The saturation field of the Hubbard model with exchange on the sawtooth chain

Spin-½ electrons move on an infinite one-dimensional lattice with sites A and B in each cell. Each cell's bonds, with the far end's cell offset in brackets, are of two types:
  α (base): A–A(1)
  β (teeth): A–B, B–A(1)
Coordination numbers are 4 for A, and 2 for B.

  H = Σ_bonds [−t T_ij + J S_i·S_j] + Σ_sites U d_i,

with T_ij = Σ_σ (c†_iσ c_jσ + h.c.), n_i = n_i↑ + n_i↓, d_i = n_i↑ n_i↓ and S_i the spin at i. Here t = 1, J = 2 and U = 1. There is n = 1 electron per site. A field adds −ω times the total Sᶻ. What is the least ω = ω_c at which the state with all spins up is a ground state?

Bounds are rounded outwards (lower ones down, upper ones up), and Lanczos's values of Δ up. Percentages come from the printed bounds.

A lower bound on ω_c. The polarized state cannot hop, and is an eigenstate of H with energy 0.75 per site. If one flipped spin changes H by Δ, a dilute gas of them wins for ω < −Δ. Apply S⁻_A, summed over the cells R with phase exp(ikR) at k = π. Lanczos's recursion from this state has the diagonal elements −6, −13/6, −1105/516, ≈−3.5718, ≈−2.1368 and squared couplings 12, 86/9, ≈5.1521, ≈6.7921. Numbers marked ≈ are rounded from exact fractions, which the later steps use. Two vectors give Δ = −49/12 − √(529/144 + 12) ≤ −8.0423, and further ones −8.4903, −8.5813 and −8.6100.
A larger basis has every configuration, up to translation, that H reaches in a few steps from a flip within one site. With 96 of them, the lowest Δ is about −6.614 at k = 0, −6.674 at π/6, −6.900 at π/3, −7.367 at π/2, −7.956 at 2π/3, −8.440 at 5π/6 and −8.627 at π. At k = π the proved bounds are:
steps | configurations | ω_c is at least
1 | 8 | 8.1731
2 | 16 | 8.5199
3 | 24 | 8.5980
4 | 32 | 8.6187
6 | 48 | 8.6264
9 | 72 | 8.6271
Going on to 96 configurations adds nothing at this precision.
The flip can also fall apart. A hole at k = π changes H by at most −4.0000, and a distant down electron at k = 0 by at most −4.0000, so ω_c ≥ 8, which is no better.

An upper bound. Spread the terms of one cell of H − ωSᶻ − μ Σ n_i over equivalent places in a cluster operator h, or in several (I, II, …). The whole is then a positive sum of symmetric copies of these, so if all spins up is lowest in each, it is an exact ground state. The table has the least ω for which this was proved, with each type of term's total shared equally and with the shares optimized. In equal sharing, each of several clusters counts once for every symmetric copy that it has per cell. Sites are named by position, so B1 is site B of cell 1.
row | sites | bonds | equal weights | optimized | excess over 8.6271 | seconds
(a) | A0 B0; A0 A1 | 1β; 1α | 13.233 | 10.778 | 25% | <0.1
(b) | A0 B0 A1 | 1α 2β | 9.173 | 9.173 | 6.3% | <0.1
(c) | A0 B0 A1 B1 | 1α 3β | 9.719 | 9.172 | 6.3% | 0.1
(d) | A0 B0 A1 B1 A2 | 2α 4β | 10.349 | 8.920 | 3.4% | 0.2
(e) | A0 B0 A1 B1 A2 B2 | 2α 5β | 10.149 | 8.920 | 3.4% | 1
(f) | A0 B0 A1 B1 A2 B2 A3 | 3α 6β | 10.282 | 8.793 | 1.9% | 3

Row (a), with sites numbered from 1 as listed, has bonds β 12 in I and α 12 in II. At ω = 10.78 and μ = 0.5, take
  h on I = −2 T_12 + 4 S_1·S_2 − 0.9 d_1 + d_2 + 0.45 n_1 − 0.5 n_2 − 4.538 Sᶻ_1 − 10.78 Sᶻ_2.
  h on II = −T_12 + 2 S_1·S_2 + 1.9(d_1 + d_2)/2 − 0.95(n_1 + n_2)/2 − 6.242(Sᶻ_1 + Sᶻ_2)/2.
All spins up has −6.709 and −3.571. With Sᶻ lower by ½, 1, 3/2, … the lowest levels exceed that by about 0.0009, 0.002, 8.24, 15.32 on I; 0.54, 0.0007, 3.66, 6.24 on II. So ω_c ≤ 10.78. The table's 10.778 has a separate certificate, not shown, with less rounded coefficients.

Row (b) has bonds α 13, β 12 23. At ω = 9.18 and μ = −0.586, take
  h = −T_13 − 2(T_12 + T_23)/2 + 2 S_1·S_3 + 4(S_1·S_2 + S_2·S_3)/2 + (d_1 + d_3)/2 + d_2 + 0.586(n_1 + n_3)/2 + 0.586 n_2 − 9.18(Sᶻ_1 + Sᶻ_3)/2 − 9.18 Sᶻ_2.
All spins up has −6.508. The levels exceed that by about 0.002, 0.004, 1.78, 5.62, 11.69, 18.36. So ω_c ≤ 9.18. The table's 9.173 has a separate certificate.

Row (d) has bonds α 13 35, β 12 23 34 45. At ω = 8.93 and μ = −0.356, take
  h = −(T_13 + T_35)/2 − 0.977(T_12 + T_45)/2 − 1.023(T_23 + T_34)/2 + 2(S_1·S_3 + S_3·S_5)/2 + 1.995(S_1·S_2 + S_4·S_5)/2 + 2.005(S_2·S_3 + S_3·S_4)/2 − 0.005(d_1 + d_5)/2 + 1.005 d_3 + (d_2 + d_4)/2 + 0.469(n_1 + n_5)/2 − 0.113 n_3 + 0.356(n_2 + n_4)/2 − 4.477(Sᶻ_1 + Sᶻ_5)/2 − 4.453 Sᶻ_3 − 8.93(Sᶻ_2 + Sᶻ_4)/2.
All spins up has −6.718. The levels exceed that by about 0.002, 0.003, 0.34, 1.02, 2.30, 4.74, 7.26, 10.04, 14.09, 17.86. So ω_c ≤ 8.93. The table's 8.920 has a separate certificate.

Row (f) is best, and equal weights reach only 9.173. Result: 8.6271 ≤ ω_c ≤ 8.793. So no larger complex can lie more than 0.1659 per flip below the best of the trial states. The upper bound comes from row (f), by a separate certificate that is not shown.